Lower bounds from spin-reflection positivity for a wheel with 8 spokes in the attractive Hubbard model

The nine sites have one orbital each, and the 16 bonds are 1–2–…–9, 1–8, 1–9, 2–9, 3–9, 4–9, 5–9, 6–9 and 7–9. The Hamiltonian is H = −t Σ hᵢⱼ + U Σ nᵢ↑nᵢ↓, where hᵢⱼ = Σσ (c†ᵢσ cⱼσ + h.c.) hops along a bond. Here t = 1 and U = −6, so energies are in units of t.

E(N) is the lowest energy of this finite lattice model with N electrons. We certify E(10) and its even neighbours.

Bounds are rounded outwards (lower ones down, upper ones up), unless marked ≈. Differences and percentages come from the printed numbers, and errors marked < are rounded up.

Every multiplet of 10 electrons has a state with five of each spin. Its amplitudes form a 126×126 matrix W, indexed by the up and down occupations a and b. H acts as L(W) = TW + WT + D∘W, where T is the one-body operator for five spinless fermions, ∘ multiplies entries and D(a, b) = −6a·b. So D is minus a Gram matrix.

Replacing a Hermitian W by |W| can't raise that term and changes no other, so some lowest state has W₀ ⪰ 0 (Lieb). If W ≻ 0 and L(W) ⪰ eW, then E(10) tr(W₀W) = tr(W₀L(W)) ≥ e tr(W₀W). This matrix form of Barta's bound needs only 126×126 factorizations for 15,876 amplitudes. The one-electron levels are −4, −1.414 (twice), 0 (twice), 1.414 (twice) and 2 (twice). W = 1 has L(W) = 2T − 30, so the lowest five give e ≈ 2×(−6.828) − 30 = −43.656. The best determinant found gives −33.88224 and a converged Lanczos vector −35.39956. Errors below are measured from the latter, as shares of the correlation energy between the two, 1.51732.

The matrix exp(−βT) is a number-projected BCS state, and multiplying its entries by exp(−gD), a Gutzwiller factor, keeps it positive. With tr W² = 1 and δ = 10⁻⁷ added to the diagonal, the largest e and the Rayleigh quotient bracket E(10) (a dash is below −100):

β | g = 0 | g = 0.05 | g = 0.1 | g = 0.2 | g = 0.3
0.15 | [−39.0, −33.7] | [−40.0, −33.0] | [−40.8, −32.4] | [−42.0, −31.4] | [−42.7, −30.8]
0.3 | [−41.8, −34.80] | [−37.6, −34.53] | [−38.7, −33.9] | [−40.5, −32.5] | [−41.8, −31.4]
0.4 | [−62, −34.77] | [−36.6, −34.92] | [−37.6, −34.50] | [−39.7, −33.0] | [−41.2, −31.8]
0.7 | [–, −33.7] | [−49, −34.93] | [−36.24, −35.19] | [−38.1, −34.1] | [−40.0, −32.6]
1.5 | [–, −31.6] | [−70, −33.5] | [−45.2, −34.73] | [−38.5, −34.74] | [−39.3, −33.3]
3 | [–, −30.7] | [−88, −32.7] | [−59, −34.0] | [−48, −34.53] | [−48, −33.4]

The best lower bound here, at β = 0.7 and g = 0.1, errs by 55%, and the best upper bound, at the same point, by 14%. Lanczos vectors grown from W = 1 needn't be positive, so δ is tuned for their lower bounds.

steps | least eigenvalue of W | δ | E(10) ≥ | error | E(10) ≤ | error
4 | −0.005 | 0.03 | −37.49 | 138% | −34.880 | 34%
8 | 0.004 | 0.03 | −36.36 | 63% | −35.357 | 2.8%
12 | 0.004 | 0.003 | −35.78 | 25% | −35.3970 | 0.17%
16 | 0.004 | 0.001 | −35.488 | 5.8% | −35.39946 | 0.0066%
24 | 0.004 | 10⁻⁵ | −35.4031 | 0.23% | −35.39956 | <0.0007%

After 61 Lanczos steps, W's eigenvalues begin 0.581, 0.313, 0.313, 0.229 and 0.229. With δ = 10⁻⁷ it proves −35.39957 ≤ E(10) ≤ −35.39956, in 0.04 s. Other sectors go the same way.

N | size of W | free electrons | E(N) ≥ | E(N) ≤ | E(N) − E(N − 2)
4 | 36 | −10.828 | −16.8727 | −16.8726 | –
6 | 84 | −13.656 | −23.5976 | −23.5975 | [−6.7250, −6.7248]
8 | 126 | −13.656 | −29.7669 | −29.7668 | [−6.1694, −6.1692]
10 | 126 | −13.656 | −35.3996 | −35.3995 | [−5.6328, −5.6326]
12 | 84 | −10.828 | −40.5136 | −40.5134 | [−5.1141, −5.1138]
14 | 36 | −8.000 | −45.3425 | −45.3424 | [−4.8291, −4.8288]

So at N = 10 the next pair costs 0.5185 to 0.5190 more than the last, against 2.828 for free electrons.